Ground-space overlaps and the gap of a qubit chain with a matrix-product ground state

On an infinite chain with the states |0⟩, |1⟩, Ω has amplitudes ⋯A(s₁)A(s₂)⋯, where
A(0) = [[0,0,1], [−2,0,0], [0,1,0]]
A(1) = [[3,0,0], [0,−1,0], [0,0,0]]
In H = Σhᵢ, each h projects 4 adjacent sites on the kernel of their density matrix in Ω. Bound the bulk gap Δ.

All bounds are rounded outwards (lower ones down, upper ones up). Percentages come from the printed bounds.

The entries of A(s₁)A(s₂)A(s₃)A(s₄) give the 4-site states that occur in Ω:
(1,1): −6|0001⟩ + 2|0010⟩ − 6|1000⟩ + 81|1111⟩
(1,2): |0011⟩ − 3|1001⟩ + 9|1100⟩
(1,3): −2|0000⟩ + 27|1110⟩
(2,1): 4|0000⟩ − 54|0111⟩ + 18|1011⟩ − 6|1101⟩ + 2|1110⟩
(2,2): 2|0001⟩ − 6|0100⟩ + 2|1000⟩ + |1111⟩
(2,3): −18|0110⟩ + 6|1010⟩ − 2|1100⟩
(3,1): −18|0011⟩ + 6|0101⟩ − 2|0110⟩
(3,2): −2|0000⟩ − |0111⟩
(3,3): −6|0010⟩ + 2|0100⟩
They span 9 of 16 dimensions. Products of length 4 span all 3×3 matrices and 5 sites have exactly 9 zero-energy states. So on any longer stretch those differ only by their end indices, and Ω is the infinite chain's only one.

Lower bounds. Let εₘ be the least nonzero level of m consecutive terms with open ends. Terms more than 3 apart commute, so their products are ≥ 0, and ‖h‖ ≤ 1. Squaring the block and adding its translates, as Knabe did, then gives Δ ≥ (mεₘ − 3²)/(m − 3), which no length below makes positive. A semidefinite program also looks for a γ for which H² − γH splits into positive m-term pieces and positive distant products, so Δ ≥ γ.
m | largest matrix | εₘ ≥ | unknowns in the program | γ | seconds
4 | 43 | 0.0504 | 532 | fails (≈ −0.27) | 0.2
5 | 86 | 0.0704 | 2420 | fails (≈ −0.011) | 4
6 | 171 | 0.0911 | – | not run | 0.05
7 | 342 | 0.1094 | – | not run | 0.3
8 | 683 | 0.1277 | – | not run | 2

The transfer map E(X) = ΣA(s)XA(s)ᵀ is [[9,0,1], [4,1,0], [0,1,0]] on X₁₁,X₂₂,X₃₃ and [[−3,0,−2], [−2,0,0], [0,1,0]] on X₁₂,X₂₃,X₃₁ (likewise transposed). From (x + 2)⁴(x − 1)²(x³ − 10x² + 9x − 4) = 0 its top eigenvalue is λ = 9.055, with left eigenvector L = diag(1, 0.01371, 0.1104) and right R = diag(1, 0.4966, 0.05484). The next in modulus is −2, so the correlation length is 0.662.

Inner products of n-site ground states are entries of Eⁿ, here block by block:
E²: [[81,1,9], [40,1,4], [4,1,0]]; [[9,−2,6], [6,0,4], [−2,0,0]]
E³: [[733,10,81], [364,5,40], [40,1,4]]; [[−23,6,−18], [−18,4,−12], [6,0,4]]
They fix δ = ‖G_XY G_YZ − G_XYZ‖, where G projects on the zero-energy states of adjacent stretches X, Y, Z. Following Fannes, Nachtergaele and Werner, cover the chain by blocks XY of m terms, s = |X| = |Z| sites apart. Each is at least εₘ(1 − G), and those projectors add up to an operator with gap at least 1 − 2δ. Averaging over the s placements gives Δ ≥ (s/m)εₘ(1 − 2δ):
4+3+4 sites: δ ≤ 0.313, Δ ≥ (4/4)·0.0504·0.374 ≥ 0.0188
4+4+4 sites: δ ≤ 0.103, Δ ≥ (4/5)·0.0704·0.794 ≥ 0.0447
5+4+5 sites: δ ≤ 0.102, Δ ≥ (5/6)·0.0911·0.796 ≥ 0.0604
5+5+5 sites: δ ≤ 0.0288, Δ ≥ (5/7)·0.1094·0.9424 ≥ 0.0736
6+5+6 sites: δ ≤ 0.0288, Δ ≥ (6/8)·0.1277·0.9424 ≥ 0.0902
Nachtergaele's martingale method instead sorts an excitation by the leftmost site Z at which it leaves the ground space. If YZ has n sites and m terms, X is infinite and δ√n < 1, then Δ ≥ εₘ(1 − δ√n)²/m:
∞+6+1 sites: δ ≤ 0.011, δ√7 ≤ 0.03, Δ ≥ 0.0504·0.97²/4 ≥ 0.0118
∞+7+1 sites: δ ≤ 0.00287, δ√8 ≤ 0.009, Δ ≥ 0.0704·0.991²/5 ≥ 0.0138
∞+8+1 sites: δ ≤ 0.000733, δ√9 ≤ 0.003, Δ ≥ 0.0911·0.997²/6 ≥ 0.0150
∞+9+1 sites: δ ≤ 0.000184, δ√10 ≤ 0.001, Δ ≥ 0.1094·0.999²/7 ≥ 0.0155
∞+10+1 sites: δ ≤ 0.000046, δ√11 ≤ 0.001, Δ ≥ 0.1277·0.999²/8 ≥ 0.0159

One site has density matrix [[0.018,0], [0,0.982]]. A single mode Σₓe^(ikx)(Oₓ − ⟨O⟩)Ω is orthogonal to Ω, so Δ is at most its energy f/S, where f and S are the Fourier sums over all x of ⟨O₀†HOₓ⟩ and of the connected Cₓ = ⟨O₀†Oₓ⟩. Cₓ and S come from unrounded values. Leaving out each O that repeats a bound:
O | ⟨O⟩ | C₀, C₁, C₂ | f | k | S | Δ ≤
|0⟩⟨0| | 0.0179 | 0.0176, 0.0110, 0.00569 | 0.0283 + 0.0288 cos k + 0.0137 cos 2k − 0.00172 cos 3k | 0 | 0.0521 | 1.33
|0⟩⟨1| | 0 | 0.982, −0.00198, −0.00132 | 1.938 + 0.6340 cos k − 0.1931 cos 2k − 0.001166 cos 3k | π | 0.9683 | 1.15
|1⟩⟨0| | 0 | 0.0179, −0.00198, −0.00132 | 0.0332 + 0.00852 cos k − 0.00593 cos 2k + 0.00971 cos 3k | 2π/3 | 0.0322 | 1.30
Optimizing a plane wave of one tensor that replaces the A's on 1, 2, 3, 4, 5, 6 sites (9, 18, 36, 72, 144, 288 parameters, 0.9 s) gives Δ ≤ 0.483, 0.480, 0.479, 0.479, 0.479, 0.479 at k = π.

So 0.0902 ≤ Δ ≤ 0.479, a width of 81% of the upper bound. Overlapping blocks reach 19% of the upper bound, and the martingale method 3.3%.